Lower bounds from spin-reflection positivity for an open sawtooth chain of 4 triangles in the attractive Hubbard model

The nine sites have one orbital each, and the 12 bonds are 1–2–3–4–5, 1–6, 2–6, 2–7, 3–7, 3–8, 4–8, 4–9 and 5–9. The Hamiltonian is H = −t Σ hᵢⱼ + U Σ nᵢ↑nᵢ↓, where hᵢⱼ = Σσ (c†ᵢσ cⱼσ + h.c.) hops along a bond. Here t = −1 and U = −1, so energies are in units of |t|.

E(N) is the lowest energy of this finite lattice model with N electrons. We certify E(6) and its even neighbours.

Bounds are rounded outwards (lower ones down, upper ones up), unless marked ≈. Differences and percentages come from the printed numbers.

Every multiplet of 6 electrons has a state with three of each spin. Its amplitudes form an 84×84 matrix W, indexed by the up and down occupations a and b. H acts as L(W) = TW + WT + D∘W, where T is the one-body operator for three spinless fermions, ∘ multiplies entries and D(a, b) = −a·b. So D is minus a Gram matrix.

Replacing a Hermitian W by |W| can't raise that term and changes no other, so some lowest state has W₀ ⪰ 0 (Lieb). If W ≻ 0 and L(W) ⪰ eW, then E(6) tr(W₀W) = tr(W₀L(W)) ≥ e tr(W₀W). This matrix form of Barta's bound needs only 84×84 factorizations for 7,056 amplitudes. The one-electron levels are −1.821, −1.481, −1.286, −1 (twice), 0.311, 1.159, 2.170 and 2.947. W = 1 has L(W) = 2T − 3, so the lowest three give e ≈ 2×(−4.588) − 3 = −12.176. The best determinant found gives −10.67454 and a converged Lanczos vector −10.75194. Errors below are measured from the latter, as shares of the correlation energy between the two, 0.07740.

The matrix exp(−βT) is a number-projected BCS state, and multiplying its entries by exp(−gD), a Gutzwiller factor, keeps it positive. With tr W² = 1 and δ = 10⁻⁷ added to the diagonal, the largest e and the Rayleigh quotient bracket E(6) (a dash is below −100):

β | g = 0 | g = 0.05 | g = 0.1 | g = 0.2 | g = 0.3
0.3 | [−11.33, −8.0] | [−11.36, −7.9] | [−11.38, −7.7] | [−11.43, −7.4] | [−11.48, −7.1]
0.5 | [−11.09, −9.3] | [−11.11, −9.2] | [−11.14, −9.1] | [−11.20, −8.8] | [−11.25, −8.5]
0.7 | [−12.7, −9.83] | [−10.99, −9.78] | [−11.01, −9.7] | [−11.06, −9.5] | [−11.12, −9.3]
1.5 | [–, −10.27] | [−34, −10.30] | [−14.4, −10.31] | [−10.88, −10.28] | [−10.93, −10.18]
3 | [–, −10.48] | [−48, −10.52] | [−23, −10.55] | [−15.5, −10.56] | [−15.8, −10.49]
10 | [–, −10.63] | [–, −10.679] | [−73, −10.712] | [−48, −10.727] | [−38, −10.677]

The best lower bound here, at β = 1.5 and g = 0.2, errs by 165%, and the best upper bound, at β = 10 and g = 0.2, by 32%. The latter state's own lower bound is worse than that of W = 1. Lanczos vectors grown from W = 1 needn't be positive, so δ is tuned for their lower bounds.

steps | least eigenvalue of W | δ | E(6) ≥ | error | E(6) ≤ | error
4 | −0.03 | 0.1 | −11.21 | 592% | −9.665 | >1000%
8 | −0.02 | 0.1 | −10.95 | 256% | −10.456 | 382%
12 | −0.04 | 0.3 | −11.25 | 643% | −10.705 | 61%
16 | −0.004 | 0.1 | −11.39 | 824% | −10.7492 | 3.5%
24 | −10⁻⁵ | 3×10⁻⁴ | −10.95 | 256% | −10.75193 | 0.013%

After 65 Lanczos steps, W's eigenvalues begin 0.987, 0.078, 0.078, 0.077 and 0.062. With δ = 10⁻⁹ it proves −10.75195 ≤ E(6) ≤ −10.75194, in 0.03 s. Other sectors go the same way.

N | size of W | free electrons | E(N) ≥ | E(N) ≤ | E(N) − E(N − 2)
2 | 9 | −3.642 | −3.9940 | −3.9939 | –
4 | 36 | −6.604 | −7.4989 | −7.4988 | [−3.5050, −3.5048]
6 | 84 | −9.176 | −10.7520 | −10.7519 | [−3.2532, −3.2530]
8 | 126 | −11.176 | −13.4442 | −13.4441 | [−2.6923, −2.6921]
10 | 126 | −13.176 | −16.1359 | −16.1358 | [−2.6918, −2.6916]

So at N = 6 the next pair costs 0.5607 to 0.5611 more than the last, against 0.572 for free electrons.